Extended Bose–Hubbard model on the kagome lattice at filling 1

Each site of the infinite kagome lattice (corner-sharing triangles) holds any number of bosons, n = b†b. A site has 4 neighbours.
H = −Σ_⟨ij⟩ K_ij + 4 Σ_⟨ij⟩ n_i n_j + Σ u_i, with K_ij = b_i†b_j + h.c. and u = 10n(n − 1).
Bound e, the lowest energy per site at mean density ⟨n⟩ = 1.

Bounds and percentage ranges are rounded outwards (lower ends down, upper ends up). Gaps and other percentages come from the printed numbers.

Anderson's bound writes H as a sum of overlapping cluster Hamiltonians h, each at least its lowest level. A chemical potential handles the density: replacing u by v = u − 14n shifts e by −14. Each h conserves N = Σ n, so small N can be diagonalized (levels at or near the minimum are rounded down, to certified floors). For the tail of large N, h is bounded by a sum of one-site floors, since ±K_ij ≤ n_i + n_j, and n_i n_j ≥ 0.
A bond has h = −K₁₂ + 4n₁n₂ + ¼(v₁ + v₂). On |1, 1⟩, |2, 0⟩ (symmetrized) it is [−3, −2; −2, −2]. For N = 0…4 the lowest levels are 0, −4.5, −4.5616, −0.146, 8.753. For whole n the floor is 2.5n² − 7n ≥ 5n − 14 on each end, so h ≥ 5N − 28, which is at least −3 from N = 5 on. So e ≥ 14 + 2 × (−4.5616) ≥ 4.876.

For the star of bonds around a site, let h be 0.74u − 14.38n at the centre, plus the mean of 0.26u − 9.74n − 2K + 8n n_centre over its 4 neighbours. For N = 0…8 the lowest levels are 0, −14.463, −15.98, −16.424, −16.759, −16.9951, −16.795, −16.477, −16.194, and none is below −15.871 from there to N = 24. For whole n the floor is 7.4n² − 23.78n ≥ 3n − 23.96 on the centre and 0.65n² − 3.585n ≥ 3n − 16.675 on each of 4 tips, so h ≥ 3N − 90.66, which is at least −15.66 from N = 25 on. The stars add up to H with u replaced by u − 24.12n, so e ≥ 24.12 − 16.9951 ≥ 7.124.

Trial states bound e from above. The best Gutzwiller product of one-site states that was found has probabilities P(0), P(1), … ≈ 0.041, 0.919, 0.040, <0.001, … with |⟨b⟩| = 0.47. From its unrounded amplitudes, on-site energy 0.816, neighbours' interaction 8 and hopping −0.883 give e ≤ 7.933. Products of clusters of 2 sites, holding 1/4 of the bonds, give 7.831. Those of 3 sites, holding 1/2 of the bonds, give 7.694. A pair gas starts from n = 1 everywhere, with energy 8. Exciting a bond to (|2, 0⟩ + |0, 2⟩)/√2 costs Δ = 16, with matrix element τ = 2. Let ψ be the square root of a distribution that excites disjoint bonds with weight y² each, y = 0.11. As ψ ≥ 0 and no off-diagonal element of H is positive, other hops can be dropped, and a bond that is excited with probability w adds at most w(Δ − 2τ/y). The monomer–dimer recursion gives w ≥ 0.01116. With 2 bonds per site that adds at most −0.454, so e ≤ 7.546.

In the table, a cluster's bonds first have equal weights within a class, each with its share of its ends. Then each u, n, K_ij and n_i n_j gets its own weight. The chemical potential is optimized for every entry. Sectors up to the listed N are certified one by one, on symmetric states, which hold the lowest level by Perron–Frobenius. A double star is a bond and every bond that touches it. A star's rim is the bonds among its tips. 'With all neighbours' adds every adjacent site, and all bonds among them. An asterisk means that the tail's floor is reached, so a higher N could do better. Gaps from the reweighted bounds to 7.546 are relative to T = 0.812, the size of the retained hopping energy in the pair gas.
clusters | sites | N ≤ | states in the largest sector | e ≥ (equal) | e ≥ (reweighted) | gap | seconds
bonds | 2 | 24 | 13 | 4.876 | 4.876 | 329% | 0.08
triangles | 3 | 8 | 10 | 6.422 | 6.422 | 138% | 0.05
stars | 5 | 26 | 1683 | 6.979 | 7.125 | 52% | 2
stars with their rims | 5 | 26 | 3948 | 6.867 | 7.125 | 52% | 3
double stars | 7 | 21 | 46627 | 6.975* | 7.152* | 49% | 30
bonds with all neighbours | 7 | 21 | 46627 | 6.971* | 7.156* | 48% | 25

For the bonds with all neighbours, leaving the weights of n, of u or of the bonds unoptimized gives 7.092, 7.043 or 6.993. With all weights free, also making equivalent sites agree on every P(n) up to n = 4 gives 7.226. Thus 7.226 ≤ e ≤ 7.546, and the Gutzwiller bound is too high by 47% to 88% of T.

With the hopping scaled by s, using reweighted stars with their rims:
s | e ≥ | Gutzwiller e ≤ | its largest |⟨b⟩|
1/4 | 7.962 | 8.000 | 0
1/2 | 7.830 (limited by the tail) | 8.000 | 0
3/4 | 7.559 | 8.000 | 0
5/4 | 6.543 | 7.587 | 0.67
3/2 | 5.855 | 7.066 | 0.76
2 | 4.285 | 5.746 | 0.85
As e is concave in s, the true hopping energy at s = 1 is at least (4.285 − 7.546)/1 = −3.261 and at most (7.546 − 7.83)/0.5 = −0.568.